The saturation field of a spin-½ Heisenberg strip with four sites, one square and one pendant spin per cell

Each cell n ∈ ℤ has spins aₙ, bₙ, cₙ and dₙ of length ½ (ħ = 1), and

H = H₀ − h Sᶻ_total, with H₀ = Σₙ [aₙ·bₙ + aₙ·cₙ + dₙ·aₙ₊₁ + aₙ·aₙ₊₁ + cₙ·dₙ].

Bracket h_sat, the least h at which the polarized state is a ground state.

Upper bounds are rounded up.

The polarized state has ⟨H₀⟩ = 1.25 per cell. A magnon (one spin lowered by a step) of momentum k costs an eigenvalue of h + T, where the Hermitian matrix T has

T_aa = −2.5 + cos k, T_bb = −0.5, T_cc = −1, T_dd = −1, T_ab = 0.5, T_ac = 0.5, T_ad = 0.5 e^(−ik), T_bc = 0, T_bd = 0, T_cd = 0.5.

With u = cos k, det(h + T) = (h − 0.5)(h³ + uh² − 4.5h² − 2uh + 5h + u − 1). This is h(h − 2)(h − 0.5)(h − 1.5) at k = 0 and (h − 0.5)(h³ − 5.5h² + 7h − 2) at k = π. Over all k, the largest root in h occurs at k = π. Below it a magnon lowers the energy, so h_sat ≥ h₁ ≈ 3.79387.

For each spin let ν = ½ − Sᶻ and β = S⁺. Then, summing the quadratic form over sites, H = const + β†(h + T)β + V, with

V = Σₙ [ν(aₙ)ν(bₙ) + ν(aₙ)ν(cₙ) + ν(dₙ)ν(aₙ₊₁) + ν(aₙ)ν(aₙ₊₁) + ν(cₙ)ν(dₙ)].

Every part is nonnegative at h₁, so h_sat = h₁ exactly.

For comparison, H is the sum of the translates of

K = a₁·b₁ + a₁·c₁ + d₁·a₂ + a₁·a₂ + c₁·d₁ − h[(1/2) (aᶻ₁ + aᶻ₂) + bᶻ₁ + cᶻ₁ + dᶻ₁],

whose polarized state lies below all its states with 1, 2, 3 and 4 magnons beyond h ≈ 3.928, 2.407, 1.423 and 0.679 respectively (no larger number needs more than the highest of these), so h_sat ≤ 3.928. Adding to K the best terms that cancel between translates gives 3.79388.

With coupling g on cₙ·dₙ, the cluster a₁…c₂ confirms each h₁ as h_sat to 0.00001:

g | h₁ | reached at
−1 | 3.6973 | k = π
0.25 | 3.7441 | k = π
0.5 | 3.7580 | k = π
1.5 | 3.8456 | k = π
2 | 3.9241 | k = π
3 | 4.2413 | k = π